Is there a gap in a qutrit chain with the moves 01 ↔ 10 and 02 ↔ 20?

Each site of an infinite chain has the states |0⟩, |1⟩, |2⟩, and H = Σhᵢ, where hᵢ acts on 2 consecutive sites as 2P₁ + P₂ + 2P₃, with orthogonal projectors on
P₁: |01⟩ + 2|10⟩
P₂: |02⟩ − 3|20⟩
P₃: |21⟩
Bound Δ, the infimum of the positive spectrum over all finite defects and domain walls between zero-energy states.

All bounds are rounded outwards (lower ones down, upper ones up). The percentage after “at least” comes from the printed bounds, and is rounded down.

The moves conserve the counts N(1) and N(2). Up to period 3, the repeating patterns on which no term acts are 0, 1 and 2.

Upper bounds. H maps a finite defect in such patterns only to other shapes and positions of it, and any positive level among these is at least Δ (z is the Bloch phase per step, tried at ±1). A search of hundreds of defects for low levels gave these examples:
- …222 111… cannot move. On it H = 2.
- …000 1 000… only hops, in steps of 1. On it 5H = 10 + 4z + 4z⁻¹. At z = −1 this is 2/5.

On 3 sites, h₁+h₂ splits the strings on which it acts into connected classes:
001 010 100 (and 1 more with this spectrum): [[2,4,0], [4,10,4], [0,4,8]]/5, eigenvalues 0, 6/5, 14/5
002 020 200 (and 1 more with this spectrum): [[1,−3,0], [−3,10,−3], [0,−3,9]]/10, eigenvalues 0, 7/10, 13/10
012 102 120: [[4,8,0], [8,17,−3], [0,−3,9]]/10, characteristic polynomial x(25x² − 75x + 46), eigenvalues 0, (15 − √41)/10, (15 + √41)/10
021 201 210: [[21,−3,0], [−3,13,8], [0,8,36]]/10, characteristic polynomial 25x³ − 175x² + 356x − 204, eigenvalues 0.976, 2.17, 3.86
121 (and 3 more with this spectrum): 2

Lower bounds. Let εₘ be the least nonzero level of m consecutive terms with open ends. Terms more than 1 apart commute, so their products are ≥ 0, and ‖h‖ ≤ 2. Squaring the block and adding its translates, as Knabe did, then gives Δ ≥ (mεₘ − 2)/(m − 1). Gosset and Mozgunov's weights j(m + 1 − j) on the terms give (ε₇ − 1/6) at m = 7. A semidefinite program also finds a γ for which H² − γH splits into positive m-term pieces and positive distant products, so Δ ≥ γ.
m | largest matrix | εₘ ≥ | in the class of | Knabe | Gosset–Mozgunov | unknowns in the program | γ | seconds
2 | 3 | 7/10 | 002 | none | none | 3 | 0.399999 | 0.02
3 | 6 | 0.5757 | 0002 | none | none | – | not run | 0.01
4 | 10 | 0.5145 | 00002 | 0.0193 | 0.136 | – | not run | 0.02
5 | 20 | 0.4803 | 000002 | 0.100 | 0.212 | – | not run | 0.05
6 | 35 | 0.4594 | 0000002 | 0.151 | 0.254 | – | not run | 0.1
7 | 70 | 0.4456 | 00000002 | 0.186 | 0.278 | – | not run | 0.3

A short certificate, checked exactly, is M = {h₁,h₂} + ΣᵢΣ_P aᵢ(P) g(P) Pᵢ ≥ 0, where h = Σg(P) P:
projector | g | a₁, a₂ | g − Σa
P₁ | 2 | 4/5, 4/5 | 2/5
P₂ | 1 | 3/10, 3/10 | 2/5
P₃ | 2 | 1/2, 11/10 | 2/5
The anticommutators have total weight 1 at distance 1, as in H², and farther terms commute and have products ≥ 0. So the translates of M add up to at most H² − (2/5)H, and Δ ≥ 2/5. On each class of connected states on which a term acts, M is
001 010 100 (and 1 more with this spectrum): [[8,24,16], [24,72,48], [16,48,32]]/25, eigenvalues 0 (×2), 112/25
002 020 200 (and 1 more with this spectrum): [[3,−12,9], [−12,48,−36], [9,−36,27]]/100, eigenvalues 0 (×2), 39/50
012 102 120: [[32,72,−24], [72,163,−57], [−24,−57,27]]/100, characteristic polynomial x(1250x² − 2775x + 184), eigenvalues 0, 0.0684, 2.15
021 201 210: [[263,−81,−24], [−81,131,296], [−24,296,868]]/100, eigenvalues 0.0827, 2.78, 9.76
121 (and 1 more with this spectrum): 11/5
211 (and 1 more with this spectrum): 1

The certificate meets the last defect's level, so Δ = 2/5 exactly. The level ε₇ exceeds Δ by at least 11%.